Ising model on the hcp lattice, with J₁, J₁′, J₂ and h

The infinite hcp lattice consists of the integer points (x, y, z) with x − y ≡ 0 mod 3 for even z and x − y ≡ 1 mod 3 for odd z, with metric R² = x² + xy + y² + 2z². Each site has a spin σ = ±1, and H = Σ J σᵢσⱼ − Σ h σᵢ, counting each pair once, with couplings labelled by symmetry class.

class | R² | example | pairs per site
1 | 3 | (0,0,0) to (1,1,0), Δz = 0 | 3
1′ | 3 | (0,0,0) to (1,0,1), Δz = ±1 | 3
2 | 6 | (0,0,0) to (0,2,1) | 3

Bound the ground-state energy per site, E₀, for (J₁, J₁′, J₂, h) = (3, 1, −1, 9), (5, 5, 2, 1), (3, −1, −1, 1), (3, 3, 1, 27), (3, −1, 1, 17), (3, 3, 1, 36), (3, 1, 1, 9), (3, −2, 1, 12) and (3, 2, 2, 21).

With spatial averages M = ⟨σ⟩ and C = ⟨σᵢσⱼ⟩, the energy per site is E = 3J₁C₁ + 3J₁′C₁′ + 3J₂C₂ − hM. An inequality that holds in every state of a small cluster can be averaged over all the cluster's symmetry images. That makes it a linear constraint on these moments in any configuration, periodic or not. Below, a, b, c, … are the values on a cluster's sites, in order, and brackets give the classes of their pairs. Each step adds a constraint that the last optimum violates, and minimizes E again. The steps were picked from a wider search, with the final certificate known.

For (3, 1, −1, 9), E = −9M + 9C₁ + 3C₁′ − 3C₂. Term by term, E ≥ −24 at the moments (M, C₁, C₁′, C₂) = (1, −1, −1, 1).
On the pair a (0,0,0), b (1,1,0) [in class 1], L₁ = ⟨(1−a)(1−b)⟩ = 1 − 2M + C₁ ≥ 0. It was −2 at the last optimum; now linear programming gives E ≥ −15 at (0, −1, −1, 1).
On the equilateral triangle a (0,0,0), b (1,1,0), c (1,0,1) [ab in class 1; ac, bc in 1′], ⟨(a+b+c)²⟩ = 3 + 2C₁ + 4C₁′ ≥ 1, as the sum is odd, so L₂ = 1 + C₁ + 2C₁′ ≥ 0. It was −2; now E ≥ −12 at (0, −1, 0, 1).
On (0,0,0), (1,1,0), (0,2,1) [ab in 1; bc in 1′; ac in 2], (a+b−c)² ≥ 1 gives L₃ = 1 + C₁ − C₁′ − C₂ ≥ 0. It was −1; now E ≥ −10 at (1/3, −1/3, −1/3, 1).
On the regular tetrahedron a (2,−1,0), b (0,0,0), c (1,1,0), d (1,0,1) [ab, ac, bc in 1; ad, bd, cd in 1′], ⟨(a+b+c+d−1)²⟩ = 5 − 8M + 6C₁ + 6C₁′ ≥ 1, so L₄ = 2 − 4M + 3C₁ + 3C₁′ ≥ 0. It was −4/3; now E ≥ −15/2 at (1/2, 0, 0, 1).
The certificate is E + 15/2 = (3/4)L₁ + (21/8)L₃ + (15/8)L₄ + (3/8)(1 − C₂), in which no term is negative. From above, a search of periodic cells suggests σ = −1 only at (0,0,0), (0,2,1), with periods (0,0,2), (2,2,0), (−2,4,0) (8-site cell, D0₁₉ order). Per cell 12 of 24, 12 of 24 and 0 of 24 pairs are antiparallel, which matches the optimum, so E₀ = −15/2.
Relative to the ordering energy (a uniformly random configuration’s energy minus this one’s), 15/2, the gap went 220%, 100%, 60%, 33%, 0, and dropping one constraint reopens it to 6.7% (L₁), 47% (L₃) or 33% (L₄). For general couplings the multipliers are (3h − 6J₁ − 6J₁′)/4 on L₁, (18J₁ − 6J₁′ − 3h)/8 on L₃, (6J₁ + 6J₁′ − h)/8 on L₄ and (6J₁′ + 3h − 18J₁ − 24J₂)/8 on (1 − C₂). Varying h alone, the proof holds for 8 ≤ h ≤ 16. Below 8 the structure is beaten by σ = −1 only where x + y ≡ 0 mod 2 (4-site cell, B19 order), with moments (0, −1/3, −1/3, 1).

For (5, 5, 2, 1), E = −M + 15C₁ + 15C₁′ + 6C₂. With L₁ to L₄, E ≥ −83/4 at (−1/4, −1, 0, −1).
On the sites of L₃, (a+b+c)² ≥ 1 gives L₅ = 1 + C₁ + C₁′ + C₂ ≥ 0. It was −1; now E ≥ −59/4 at (−1/4, −1, 0, 0).
On (0,0,0), (1,1,0), (−1,2,0) [all pairs in class 1], (a+b+c)² ≥ 1 gives L₆ = 1 + 3C₁ ≥ 0. It was −2; now E ≥ −12 at (0, −1/3, −1/3, −1/3).
On a (0,0,0), b (1,1,0), c (−1,2,0), d (1,0,1), e (0,2,1) [ab, ac, bc, de in 1; ad, bd, be, ce in 1′; ae, cd in 2], ⟨(a+b+c+d+e)²⟩ = 5 + 8C₁ + 8C₁′ + 4C₂ ≥ 1, so L₇ = 1 + 2C₁ + 2C₁′ + C₂ ≥ 0. It was −2/3; now E ≥ −8 at (0, −1/3, −1/3, 1/3).
The certificate is E + 8 = (9/8)L₂ + (1/4)L₄ + (3/8)L₆ + 6L₇. Take σ = −1 only where y + 2z ≡ 0, 1 mod 4 (8-site cell). Per cell 16 of 24, 16 of 24 and 8 of 24 pairs are antiparallel, which matches the optimum, so E₀ = −8.
Relative to the ordering energy, 8, the gap went 159%, 84%, 50%, 0, and dropping one constraint reopens it to 9.4% (L₂), 4.2% (L₄), 3.8% (L₆) or 50% (L₇). The simpler choice of σ = −1 only where x + y + z ≡ 0 mod 2 (4-site cell) has moments (0, −1/3, 1/3, −1), so the certificate's nonzero terms are L₂ = 4/3 and L₄ = 2, and it lies (9/8)·(4/3) + (1/4)·2 = 2 above the lower bound.

For (3, −1, −1, 1), E = −M + 9C₁ − 3C₁′ − 3C₂. With L₁ to L₇, E ≥ −16/3 at (1/3, −1/3, 1, −1/3).
On the tetrahedron a (0,0,0), b (1,1,0), c (−1,2,0), d (1,0,1) [ab, ac, bc in 1; ad, bd in 1′; cd in 2], ⟨(a+b+c−d−1)²⟩ = 5 − 4M + 6C₁ − 4C₁′ − 2C₂ ≥ 1, so L₈ = 2 − 2M + 3C₁ − 2C₁′ − C₂ ≥ 0. It was −4/3; now E ≥ −26/5 at (1/5, −1/3, −1/15, 11/15).
On the sites of L₇, ⟨(a+b+c−d−e)²⟩ = 5 + 8C₁ − 8C₁′ − 4C₂ ≥ 1, so L₉ = 1 + 2C₁ − 2C₁′ − C₂ ≥ 0. It was −4/15; now E ≥ −5 at (0, −1/3, −1/3, 1).
The certificate is E + 5 = (9/8)L₂ + (1/4)L₄ + (3/8)L₆ + 3L₉. Take σ = −1 only where x + y ≡ 0 mod 2 (4-site cell, B19 order). Per cell 8 of 12, 8 of 12 and 0 of 12 pairs are antiparallel, which matches the optimum, so E₀ = −5.
Relative to the ordering energy, 5, the gap went 6.7%, 4.0%, 0, and dropping one constraint reopens it to 6.7% (L₄), 3.8% (L₆) or 4.0% (L₉). Dropping just L₂ costs nothing. For general couplings the multipliers are (12J₁′ − 24J₂ − 3h)/8 on L₂, h/4 on L₄, (8J₁ − 4J₁′ + 24J₂ − h)/8 on L₆ and −3J₂ on L₉. Varying h alone, the proof holds for 0 ≤ h ≤ 4. Above 4 the structure is beaten by σ = −1 only at (0,0,0), (0,2,1), with periods (0,0,2), (2,2,0), (−2,4,0) (8-site cell, D0₁₉ order), with moments (1/2, 0, 0, 1).

For (3, 3, 1, 27), E = −27M + 9C₁ + 9C₁′ + 3C₂. With L₁ to L₉, E ≥ −24 at (1, 1, −1/3, −1).
On (0,0,0), (1,0,1) [in class 1′], L₁₀ = ⟨(1−a)(1−b)⟩ = 1 − 2M + C₁′ ≥ 0. It was −4/3; now E ≥ −33/2 at (1/2, 0, 0, −1).
On (0,0,0), (0,2,1) [in class 2], L₁₁ = ⟨(1−a)(1−b)⟩ = 1 − 2M + C₂ ≥ 0. It was −1; now E ≥ −27/2 at (1/2, 0, 0, 0).
On the sites of L₇, ⟨(a+b+c+d+e−2)²⟩ = 9 − 20M + 8C₁ + 8C₁′ + 4C₂ ≥ 1, so L₁₂ = 2 − 5M + 2C₁ + 2C₁′ + C₂ ≥ 0. It was −1/2; now E ≥ −12 at (3/5, 1/5, 1/5, 1/5).
On the regular octahedron a (0,0,0), b (1,1,0), c (−1,2,0), d (1,0,1), e (−1,1,1), f (0,2,1) [ab, ac, bc, de, df, ef in 1; ad, ae, bd, bf, ce, cf in 1′; af, be, cd in 2], ⟨(a+b+c+d+e+f−3)²⟩ = 15 − 36M + 12C₁ + 12C₁′ + 6C₂ ≥ 1, so L₁₃ = 7 − 18M + 6C₁ + 6C₁′ + 3C₂ ≥ 0. It was −4/5; now E ≥ −23/2 at (1/2, 0, 0, 2/3).
The certificate is E + 23/2 = (15/8)L₁ + (3/8)L₄ + (15/8)L₁₀ + L₁₃. Take σ = −1 only where y + 2z ≡ 0 mod 4 (8-site cell). Per cell 12 of 24, 12 of 24 and 4 of 24 pairs are antiparallel, which matches the optimum, so E₀ = −23/2.
Relative to the ordering energy, 23/2, the gap went 109%, 43%, 17%, 4.3%, 0, and dropping one constraint reopens it to 1.3% (L₁), 4.3% (L₄), 4.3% (L₁₀) or 4.3% (L₁₃). As C₁ = (1/4)L₁ + (1/4)L₄ − (3/4)L₁₀, any configuration within ε of E₀ has −(2/5)ε ≤ C₁ ≤ (2/3)ε.

For (3, −1, 1, 17), E = −17M + 9C₁ − 3C₁′ + 3C₂. With L₁ to L₁₃, E ≥ −32/3 at (1/3, −1/3, 1/3, −1/3).
On the sites of L₄, ⟨(a+b+c−d−1)²⟩ = 5 − 4M + 6C₁ − 6C₁′ ≥ 1, so L₁₄ = 2 − 2M + 3C₁ − 3C₁′ ≥ 0. It was −2/3; now E ≥ −19/2 at (1/2, 0, 1/3, 0).
The certificate is E + 19/2 = (3/2)L₁ + (15/8)L₁₁ + (3/8)L₁₃ + (7/4)L₁₄. Take σ = −1 only at (0,0,0), (2,1,1), with periods (0,0,2), (2,2,0), (−2,4,0) (8-site cell). Per cell 12 of 24, 8 of 24 and 12 of 24 pairs are antiparallel, which matches the optimum, so E₀ = −19/2.
Relative to the ordering energy, 19/2, the gap went 12%, 0, and dropping one constraint reopens it to 2.6% (L₁), 31% (L₁₁), 1.4% (L₁₃) or 12% (L₁₄). The simpler choice of σ = −1 only where x ≡ 0 mod 3 (6-site cell) has moments (1/3, −1/3, 1/9, 1/9), so the certificate's nonzero term is L₁₁ = 4/9, and it lies (15/8)·(4/9) = 5/6 above the lower bound.

For (3, 3, 1, 36), E = −36M + 9C₁ + 9C₁′ + 3C₂. With L₁ to L₁₄, E ≥ −17 at (2/3, 1/3, 1/3, 1/3).
The certificate is E + 17 = 6L₁ + 6L₁₀ + (3/2)L₁₁ + (1/2)L₁₃. Take σ = −1 only where 2x + 3z ≡ 1 mod 6 (6-site cell). Per cell 6 of 18, 6 of 18 and 6 of 18 pairs are antiparallel, which matches the optimum, so E₀ = −17.
Relative to the ordering energy, 17, dropping one constraint reopens the gap to 5.9% (L₁), 24% (L₁₀), 12% (L₁₁) or 2.4% (L₁₃). As C₁ = 1/3 − L₁₀ − (1/2)L₁₁ + (1/6)L₁₃, any configuration within ε of E₀ has 1/3 − (1/3)ε ≤ C₁ ≤ 1/3 + (1/3)ε.

For (3, 1, 1, 9), E = −9M + 9C₁ + 3C₁′ + 3C₂. With L₁ to L₁₄, E ≥ −31/5 at (1/5, −1/3, 2/15, −3/5).
On the sites of L₁₃, ⟨(a+b+c+d+e+f−1)²⟩ = 7 − 12M + 12C₁ + 12C₁′ + 6C₂ ≥ 1, so L₁₅ = 1 − 2M + 2C₁ + 2C₁′ + C₂ ≥ 0. It was −2/5; now E ≥ −16/3 at (1/3, −1/3, 1/9, 1/9).
The certificate is E + 16/3 = (1/12)L₁₃ + L₁₄ + (11/4)L₁₅. Take σ = −1 only where x ≡ 0 mod 3 (6-site cell). Per cell 12 of 18, 8 of 18 and 8 of 18 pairs are antiparallel, which matches the optimum, so E₀ = −16/3.
Relative to the ordering energy, 16/3, the gap went 16%, 0, and dropping one constraint reopens it to 13% (L₁₄) or 16% (L₁₅). Dropping just L₁₃ costs nothing. The simpler choice of σ = −1 only where x + y + z ≡ 0 mod 2 (4-site cell) has moments (0, −1/3, 1/3, −1), so the certificate's nonzero term is L₁₃ = 4, and it lies (1/12)·4 = 1/3 above the lower bound.

For (3, −2, 1, 12), E = −12M + 9C₁ − 6C₁′ + 3C₂. With L₁ to L₁₅, E ≥ −25/3 at (1/3, −2/9, 2/9, −1/3).
On a (2,−1,0), b (0,0,0), c (−2,1,0), d (1,1,0), e (−1,2,0), f (0,3,0), g (0,−1,1), k (1,0,1), l (−1,1,1), m (2,1,1), o (0,2,1), p (−2,3,1), add these lines, whose means follow the arrows:
  −(a + c + f + g + m + p) − 2(b + d + e + k + l + o) → −18M
  ab + ad + bc + bd + be + ce + de + df + ef + gk + gl + kl + km + ko + lo + lp + mo + op → 18C₁
  −(ak + bg + bk + bl + cl + dk + dm + do + el + eo + ep + fo) → −12C₁′
  bo + dl + ek → 3C₂
Over 2¹² states the least sum is −13, so L₁₆ = 13 − 18M + 18C₁ − 12C₁′ + 3C₂ ≥ 0. It was −2/3; now E ≥ −8 at (1/2, 0, 1/3, 0).
The certificate is E + 8 = (3/2)L₁₁ + (1/2)L₁₆. Take σ = −1 only where x + y + z ≡ 0 mod 2 (4-site cell). Per cell 8 of 12, 4 of 12 and 12 of 12 pairs are antiparallel, and the moments are (0, −1/3, 1/3, −1), so E₀ = −8.
Relative to the ordering energy, 8, the gap went 4.2%, 0, and dropping one constraint reopens it to 33% (L₁₁) or 4.2% (L₁₆). The simpler choice of σ = +1 everywhere has moments (1, 1, 1, 1), so the certificate's nonzero term is L₁₆ = 4, and it lies (1/2)·4 = 2 above the lower bound.

For (3, 2, 2, 21), E = −21M + 9C₁ + 6C₁′ + 6C₂. With L₁ to L₁₆, E ≥ −48/5 at (1/3, −1/5, 1/5, −1/3).
On a (2,−1,0), b (0,0,0), c (3,0,0), d (1,1,0), e (−1,2,0), f (2,2,0), g (0,3,0), k (2,−2,1), l (0,−1,1), m (1,0,1), o (4,0,1), p (2,1,1), r (0,2,1), s (3,2,1), t (−2,3,1), u (−1,4,1), add:
  −2(d + k + l + o + s + t + u) − 3(a + b + c + e + f + g) − 4(m + p + r) → −44M
  ab + ac + ad + bd + be + cd + cf + de + df + dg + eg + fg + kl + km + lm + mp + mr + op + os + pr + ps + rt + ru + tu → 24C₁
  ak + am + bl + bm + co + cp + er + et + fp + fs + gr + gu → 12C₁′
  al + ap + bk + br + cm + cs + em + eu + fo + fr + gp + gt → 12C₂
Over 2¹⁶ states the least sum is −20, so L₁₇ = 5 − 11M + 6C₁ + 3C₁′ + 3C₂ ≥ 0. It was −4/15; now E ≥ −28/3 at (1/3, −1/9, 1/9, −1/3).
The certificate is E + 28/3 = (3/2)L₁₁ + (1/3)L₁₃ + (1/2)L₁₅ + L₁₇. Take σ = −1 only where x + y + 3z ≡ 0, 2 mod 6 (12-site cell). Per cell 20 of 36, 16 of 36 and 24 of 36 pairs are antiparallel, which matches the optimum, so E₀ = −28/3.
Relative to the ordering energy, 28/3, the gap went 2.9%, 0, and dropping one constraint reopens it to 13% (L₁₁), 0.71% (L₁₅) or 2.9% (L₁₇). Dropping just L₁₃ costs nothing. For general couplings the multipliers are (6J₂ − 3J₁)/2 on L₁₁, (5J₁′ + h − 5J₁ − 6J₂)/12 on L₁₃, (7J₁′ + 6J₂ − J₁ − h)/4 on L₁₅ and J₁ − J₁′ on L₁₇. Varying h alone, the proof holds for 17 ≤ h ≤ 23.

The searches whose results were kept took 2 s.